Is there a gap in a chain of 4 species with biased exchange?

Each site of an infinite chain has the states |0⟩, |1⟩, |2⟩, |3⟩, and H = Σhᵢ, where hᵢ acts on 2 consecutive sites as P₁ + P₂ + P₃ + P₄ + P₅ + P₆ + (1/2)P₇, with orthogonal projectors on
P₁: |01⟩ − 2|10⟩
P₂: |02⟩ − 3|20⟩
P₃: |03⟩ − 2|30⟩
P₄: |12⟩ − 4|21⟩
P₅: 2|13⟩ − 3|31⟩
P₆: |23⟩ − 4|32⟩
P₇: the span of |11⟩, |22⟩, |33⟩
Bound Δ, the infimum of the positive spectrum over all finite defects and domain walls between zero-energy states.

All bounds are rounded outwards (lower ones down, upper ones up). The percentage width comes from the printed bounds, as does the percentage after “at least”, which is rounded down.

The moves conserve the counts N(1), N(2) and N(3). Up to period 3, the repeating pattern on which no term acts is 0.

Upper bounds. H maps a finite defect in such patterns only to other shapes and positions of it, and any positive level among these is at least Δ (z is the Bloch phase per step, tried at ±1). A search of hundreds of defects for low levels gave these examples:
- …000 2 000… only hops, in steps of 1. On it 10H = 10 − 3z − 3z⁻¹. At z = 1 this is 2/5.
- …000 1 000… only hops, in steps of 1. On it 5H = 5 − 2z − 2z⁻¹. At z = 1 this is 1/5.

On 3 sites, h₁+h₂ splits the strings on which it acts into connected classes. Those with the lowest nonzero levels are:
011 101 110 (and 1 more with this spectrum): [[7,−4,0], [−4,10,−4], [0,−4,13]]/10, characteristic polynomial (x − 1)(100x² − 200x + 59), eigenvalues (10 − √41)/10, 1, (10 + √41)/10
022 202 220: [[6,−3,0], [−3,10,−3], [0,−3,14]]/10, characteristic polynomial (x − 1)(50x² − 100x + 33), eigenvalues (10 − √34)/10, 1, (10 + √34)/10
112 121 211 (and 3 more with this spectrum): [[19,−8,0], [−8,34,−8], [0,−8,49]]/34, characteristic polynomial (x − 1)(1156x² − 2312x + 803), eigenvalues (34 − √353)/34, 1, (34 + √353)/34
113 131 311 (and 1 more with this spectrum): [[21,−12,0], [−12,26,−12], [0,−12,31]]/26, characteristic polynomial (x − 1)(676x² − 1352x + 363), eigenvalues (26 − √313)/26, 1, (26 + √313)/26
123 132 213 231 312 321: [[26,−52,−52,0,0,0], [−52,276,0,0,−102,0], [−52,0,276,−102,0,0], [0,0,−102,166,0,−52], [0,−102,0,0,166,−52], [0,0,0,−52,−52,416]]/221, characteristic polynomial x(x − 2)(3757x² − 7514x + 2724)², eigenvalues 0, 0.476 (×2), 1.52 (×2), 2

A short certificate, checked exactly, is M = 0.98{h₁,h₂} + 0.02{h₂,h₃} + {h₁,h₃} + ΣᵢΣ_P aᵢ(P) g(P) Pᵢ ≥ 0, where h = Σg(P) P:
projector | g | a₁, a₂, a₃ | g − Σa
P₁, P₃ | 1 | 0.4, 0.4, 0.02 | 0.18
P₂ | 1 | 0.25, 0.55, 0.02 | 0.18
P₄ | 1 | 0.16, 0.65, 0.01 | 0.18
P₅ | 1 | 0.35, 0.45, 0.02 | 0.18
P₆ | 1 | −0.26, 1.05, 0.03 | 0.18
P₇ | 1/2 | 0.06, 0.25, 0.01 | 0.18
The anticommutators have total weight 1 at each distance up to 2, as in H², and farther terms commute and have products ≥ 0. So the translates of M add up to at most H² − 0.18H, and Δ ≥ 0.18.

Lower bounds. Let εₘ be the least nonzero level of m consecutive terms with open ends. Terms more than 1 apart commute, so their products are ≥ 0, and ‖h‖ ≤ 1. Squaring the block and adding its translates, as Knabe did, then gives Δ ≥ (mεₘ − 1)/(m − 1). Gosset and Mozgunov's weights j(m + 1 − j) on the terms give (35/32)(ε₅ − 1/7) at m = 5. More flexibly, a semidefinite program makes Σᵢⱼhᵢhⱼ/(m − |i − j|) − γΣhᵢ/m + Y⊗1 − 1⊗Y ≥ 0 on the block, where Y acts on the excited states of m − 1 terms, within each class of strings that they connect. Over all translates Y cancels and only distant products are missing, so H² ≥ γH and Δ ≥ γ.
m | largest matrix | εₘ ≥ | in the class of | Knabe | Gosset–Mozgunov | unknowns in Y | γ | seconds
2 | 6 | 0.3195 | 113 | none | none | 9 | 0.106 | 0.08
3 | 24 | 0.2507 | 0113 | none | none | 126 | 0.199999 | 0.2
4 | 60 | 0.2231 | 00113 | none | 0.0275 | – | not run | 0.08
5 | 180 | 0.2100 | 000113 | 1/80 | 0.0734 | – | not run | 0.4

What mattered at m = 3. Each version of that inequality is limited by a worst block state (uncertified), whose products at distance 0, 1, … add up to about the best γ, in units of its energy. With Y = 0 it has 19, 50, 31% of its energy on successive terms, whereas Y forces equal shares.
version | % of its energy in the leading parts of h | products by distance | γ
Y = 0 | P₅: 43, P₆: 34, P₃: 22, the rest: 1 | 1.0000, −0.9676, 0.0019 | 0.0342
no products beyond distance 1 | P₇: 65, P₅: 35 | 0.674, −0.533 | 0.140
full | P₃: 51, P₁: 49 | 1.000, −0.800, ≈0 | 0.199999

So 0.199999 ≤ Δ ≤ 1/5, a width of under 0.001% of the upper bound. The level ε₅ exceeds Δ by at least 5.0%.